A sum of squares for a compass model on an infinite chain with bonds up to third neighbours

Each site has a spin ½ with Pauli matrices X, Y, Z, and a string is a product of these. H is the sum of h over all shifts of the site numbers. Enclose the ground-state energy per site, e₀, for
  h = Z₁Z₂ + 2X₁X₃ + Y₁Y₄

Bounds are rounded outwards (lower ones down, upper ones up). Unless stated otherwise, percentages come from the rounded numbers as printed.

Giving each term its own lowest eigenvalue, e₀ ≥ −4. The aim is to write the energy as a constant plus squares A†A, whose means cannot be negative. H is unchanged by shifts. Average the ground state over them, and write ≃ between operators that then have equal means. In A†A, two strings with real coefficients leave a cross term only if they commute, and a relative factor i reverses that. Take
  A₁ = X₁Z₂Y₄ + Y₂Z₄X₅ − Y₁X₄Z₅ − Z₁X₂Y₅
    A₁² = 4 + 4X₁X₂X₄X₅ − 4Z₁Z₂Z₄Z₅ − 4Y₁Y₂Y₄Y₅
  A₂ = 1 + X₁X₃ + X₃X₅ + X₁X₅
    A₂² = 4 + 4X₁X₃ + 4X₃X₅ + 4X₁X₅ ≃ 4 + 8X₁X₃ + 4X₁X₅
  A₃ = 9 + 2Z₁Z₂ + 2Y₁Y₄ + 8X₂X₄ + 3Y₂Y₅ + 3Z₄Z₅ − X₁X₅
    A₃² = 172 + 36Z₁Z₂ + 36Y₁Y₄ + 144X₂X₄ + 54Y₂Y₅ + 54Z₄Z₅ − 18X₁X₅ + 12Z₁Z₂Z₄Z₅ + 12Y₁Y₂Y₄Y₅ − 16X₁X₂X₄X₅ ≃ 172 + 90Z₁Z₂ + 90Y₁Y₄ + 144X₁X₃ − 18X₁X₅ + 12Z₁Z₂Z₄Z₅ + 12Y₁Y₂Y₄Y₅ − 16X₁X₂X₄X₅
Let W = 6A₁² + 9A₂² + 2A₃², and compare it with the energy term by term:
operator | coefficient in W | in 180h
Z₁Z₂ | 2·90 = 180 | 180
X₁X₃ | 9·8 + 2·144 = 360 | 360
Y₁Y₄ | 2·90 = 180 | 180
X₁X₂X₄X₅ | 6·4 + 2·(−16) = −8 | 0
Z₁Z₂Z₄Z₅ | 6·(−4) + 2·12 = 0 | 0
Y₁Y₂Y₄Y₅ | 6·(−4) + 2·12 = 0 | 0
X₁X₅ | 9·4 + 2·(−18) = 0 | 0
1 | 6·4 + 9·4 + 2·172 = 404 | 0
So 180h ≃ W − 404 + 8X₁X₂X₄X₅. As ⟨W⟩ ≥ 0 and no string's mean exceeds 1 in size, e₀ ≥ (−404 − 8)/180 = −103/45 ≥ −2.2889.

For an upper bound, take the uniform mixture with X₁X₃ = X₂X₄ = −1, repeated every two sites. Only products of the fixed strings have nonzero means, so ⟨Z₁Z₂⟩ = ⟨Y₁Y₄⟩ = ⟨Z₂Z₃⟩ = ⟨Y₂Y₅⟩ = 0. The terms of h and of its shift by 1 give e₀ ≤ [2·(−1) + 2·(−1)]/2 = −2.

Hence −2.2889 ≤ e₀ ≤ −2, a gap of 14% of the trial energy's depth below the spectrum's mean (at 0). A ring of 12 sites gives −2.128 (uncertified). Of the unrounded lower bound's slack in that ring, in shares rounded to add up, the squares in turn hold 5%, 8%, 85%, and the leftover terms 2%.